Quenched free energy of a disordered copolymer at an interface

A directed polymer runs through four layers, and at each step stays, with weight x, or moves to an adjacent one. The new monomer gains the weight u in the first two layers or v in the last two. Steps are independently of type A with u = 6 or B with u = 4, with probabilities 3/4 and 1/4, and x = 2 and v = 1 throughout. Bound γ = lim ⟨ln Z⟩/N = −βf per step.

Bounds are rounded outwards (lower ones down, upper ones up), as are the least and greatest ratios below. Gaps come from the printed numbers.

The state is the layer. From the old state (row) to the new (column), the transfer matrices are A = [12 6 0 0; 6 12 1 0; 0 6 2 1; 0 0 1 2] and B = [8 4 0 0; 4 8 1 0; 0 4 2 1; 0 0 1 2].

By Jensen, averaging Z itself bounds γ from above: (3/4)A + (1/4)B = [22 11 0 0; 11 22 2 0; 0 11 4 2; 0 0 2 4]/2 has the characteristic polynomial 4λ⁴ − 104λ³ + 705λ² − 1430λ + 605 and top eigenvalue 16.6913, so γ ≤ 2.8149. Multiplying each type's matrix by some c > 0 only adds ⟨ln c⟩ to γ, but can improve this annealed bound (Morita). Annealing shifts the types' frequencies to 0.817 and 0.183, and c = (2, 3) counters that. It gives [96 48 0 0; 48 96 9 0; 0 48 18 9; 0 0 9 18]/4, with eigenvalue 36.4324, and subtracting (3/4) ln 2 + (1/4) ln 3 leaves γ ≤ 2.8010. Such weights on runs of 2, 3 and 4 steps give 2.8009415, 2.8009415 and 2.8009415. From below, ln Z is convex in the entries' logarithms, so each entry may be replaced by its geometric mean: [10.8432 5.42161 0 0; 5.42161 10.8432 1 0; 0 5.42161 2 1; 0 0 1 2] has eigenvalue 16.4565, and γ ≥ 2.8007.

End the product of matrices with the column e = (4, 4, 1, 1), which doesn't change γ. A step M after the k steps W multiplies Z by a weighted mean of the ratios of WMe's components to We's, whatever came earlier. So the mean logarithms of the least and greatest ratio bound γ.
k = 0: Ae = (72, 73, 27, 3): 3 to 27; Be = (48, 49, 19, 3): 3 to 19. So ln 3 ≤ γ ≤ (3/4) ln 27 + (1/4) ln 19, or 1.098 ≤ γ ≤ 3.208.
k = 1: AAe = (1302, 1335, 495, 33): 11 to 55/3; ABe = (870, 895, 335, 25): 25/3 to 335/27; BAe = (868, 899, 349, 33): 11 to 349/19; BBe = (580, 603, 237, 25): 25/3 to 237/19. So (3/4) ln 11 + (1/4) ln(25/3) ≤ γ ≤ (9/16) ln(55/3) + (3/16) ln(335/27) + (3/16) ln(349/19) + (1/16) ln(237/19), or 2.328 ≤ γ ≤ 2.812.
k = 2: AAAe = (23634, 24327, 9033, 561): 17 to 18.249; AABe = (15810, 16295, 6065, 385): 35/3 to 1213/99; ABAe = (15810, 16345, 6125, 415): 83/5 to 1225/67; ABBe = (10578, 10953, 4117, 287): 287/25 to 12.290; BAAe = (15756, 16383, 6363, 561): 17 to 18.233; BABe = (10540, 10975, 4275, 385): 35/3 to 12.250; BBAe = (10540, 11013, 4327, 415): 83/5 to 18.264; BBBe = (7052, 7381, 2911, 287): 287/25 to 12.283. The unrounded ratios give 2.733 ≤ γ ≤ 2.805.
k = 3: AAAAe = (429570, 442761, 164589, 10155): 18.101 to 18.221; AAABe = (287490, 296465, 110285, 6835): 12.164 to 12.210; AABAe = (287790, 297125, 110735, 6955): 1391/77 to 18.259; AABBe = (192654, 199021, 74239, 4691): 12.184 to 12.241; ABAAe = (287370, 297495, 111585, 7485): 1497/83 to 18.218; ABABe = (192330, 199215, 74785, 5045): 1009/83 to 12.210; ABBAe = (192558, 199723, 75147, 5157): 17.968 to 18.253; ABBBe = (128910, 133795, 50395, 3485): 85/7 to 12.241; BAAAe = (286380, 298185, 115935, 10155): 18.101 to 18.221; BAABe = (191660, 199665, 77695, 6835): 12.164 to 12.211; BABAe = (191860, 200125, 78045, 6955): 1391/77 to 18.257; BABBe = (128436, 134053, 52333, 4691): 12.184 to 12.242; BBAAe = (191580, 200451, 78819, 7485): 1497/83 to 18.216; BBABe = (128220, 134235, 52835, 5045): 1009/83 to 12.211; BBBAe = (128372, 134591, 53121, 5157): 17.968 to 18.249; BBBBe = (85940, 90167, 35633, 3485): 85/7 to 12.241. The unrounded ratios give 2.7955 ≤ γ ≤ 2.8030.

Gaps are relative to the plain annealed bound's excess over the last row's midpoint, 0.0140.
k | sequences | γ ≥ | γ ≤ | gap | time
3 | 16 | 2.7955 | 2.8030 | 54% | <0.01 s
4 | 32 | 2.8006 | 2.8023 | 12% | <0.01 s
5 | 64 | 2.8008 | 2.8019 | 7.9% | <0.01 s
6 | 128 | 2.80090 | 2.80135 | 3.2% | <0.01 s
7 | 256 | 2.80092 | 2.80111 | 1.4% | <0.01 s
8 | 512 | 2.800935 | 2.801004 | 0.49% | <0.01 s
10 | 2,048 | 2.8009406 | 2.8009502 | 0.069% | 0.02 s
12 | 8,192 | 2.8009413 | 2.8009427 | 0.010% | 0.06 s
14 | 32,768 | 2.80094145 | 2.80094163 | 0.0013% | 0.2 s

The periodic chain AABA = [35568 35784 2214 168; 35472 38106 2566 247; 12648 14724 1099 148; 672 1026 116 47] grows at 2.8009 per step, below γ. Long pure stretches, with eigenvalues 18.1889 and 12.2028, give 2.8010, above γ.